Seven quantum particles joined as a network of 9 bonds: bounds from springs

Seven distinguishable particles of mass 1 move in the three-dimensional continuum at zero total momentum. They are bonded along 12, 13, 16, 17, 25, 34, 45, 47, 56, and H = Σpᵢ²/2mᵢ + Σ_bonds v(r), with ħ = 1. Bound the ground-state energy E for v = −1/r and v = r^(3/2).

Bounds are rounded outwards (lower ones down, upper ones up), and the constants in their formulas in the safe direction. Percentages come from the printed numbers.

If the kinetic energy is at least Σap², with each p conjugate to its bond, then E is at least the sum of the lowest levels e(a) of ap² + v. The naive split divides each particle's 1/2m equally among its bonds. Any springs kr²/2 on the bonds give a split that wastes nothing: if their ground state has ⟨r²⟩ = (3/2)D on a bond, then a = kD²/2 and p = Σₗ⟨rₗ·r⟩pₗ/⟨r²⟩ (optimized Hall–Post). In the tables D, a and e are rounded down in turn, and sums count each bond of a row. For k = 1 the normal modes' z = ω² solve (z − 2)²(z² − 6z + 6)(z² − 8z + 14) = 0, and are 1.27, 2, 2, 2.59, 4.73, 5.41, so Σω = ΣD ≈ 10.1.
bonds | naive a | D | a
12, 13, 16, 17 | 1/8 + 1/4 = 3/8 | 1.108335 | 0.614203
25, 34, 47, 56 | 1/4 + 1/6 = 5/12 | 1.132719 | 0.641526
45 | 1/6 + 1/6 = 1/3 | 1.100453 | 0.605498

For v = −1/r, scaling gives e(a) = −0.25/a. The best springs obey k ∝ 1/D^(3/2), solved by iteration (0.06 s) and rounded.
bond | naive e | e at k = 1 | tuned k | D | a | e
12 (×4) | −0.6667 | −0.4071 | 0.99 | 1.1208 | 0.6218 | −0.4021
25 (×4) | −0.6000 | −0.3897 | 0.93 | 1.1643 | 0.6303 | −0.3967
45 | −0.7500 | −0.4129 | 1 | 1.1118 | 0.6180 | −0.4046
Summing over bonds gives E ≥ −5.8168 (naive), −3.6001 (k = 1) and −3.5998 (tuned k). Parabolas α + 0.0466 kr²/2 that touch v lie above it, so envelope theory gives Σα + (3/2)Σω ≤ −4.7992 + 14.8225 × √0.0466, and E ≤ −1.5994. A Gaussian with variances sD has ⟨H⟩ ≤ 3.7057/s − 6.7290/√s, so E ≤ −3.0547 at s = 1.21. Write it as exp(−ρ²/4s). Any function of this hyperradius ρ sees at most −0.82349∇² − 27.339/ρ in 18 dimensions, the operator that reproduces those terms, so E ≤ −3.1405.
Thus −3.5998 ≤ E ≤ −3.1405. Relative to the best upper bound, the three splits fall short by 85%, 15% and 15%, and the envelope misses by 49%. Tuning the springs closes under 1% of the gap left at k = 1.

For v = r^(3/2), scaling gives e(a) ≥ 2.70809 a^(3/7). The best springs obey k ∝ 1/D^(1/4), solved by iteration (0.06 s) and rounded.
bond | naive e | e at k = 1 | tuned k | D | a | e
12 (×4) | 1.778 | 2.197554 | 1 | 1.109461 | 0.615451 | 2.199466
25 (×4) | 1.860 | 2.238930 | 0.99 | 1.136907 | 0.639815 | 2.236369
45 | 1.691 | 2.184151 | 1 | 1.101975 | 0.607174 | 2.186740
Summing over bonds gives E ≥ 16.243 (naive), 19.930087 (k = 1) and 19.930080 (tuned k). Parabolas α + 1.38 kr²/2 that touch v lie above it, so envelope theory gives Σα + (3/2)Σω ≤ 2.929 + 15.063 × √1.38, and E ≤ 20.625. A Gaussian with variances sD has ⟨H⟩ ≤ 3.76575/s + 21.0790 s^(3/4), so E ≤ 19.947 at s = 0.441. Functions of its hyperradius see at most −0.836834∇² + 2.43712 ρ^(3/2) in 18 dimensions, so E ≤ 19.943.
Thus 19.930087 ≤ E ≤ 19.943. Relative to the best upper bound, the three splits fall short by 19%, 0.065% and 0.065%, and the envelope misses by 3.4%. After rounding, tuning the springs gains nothing.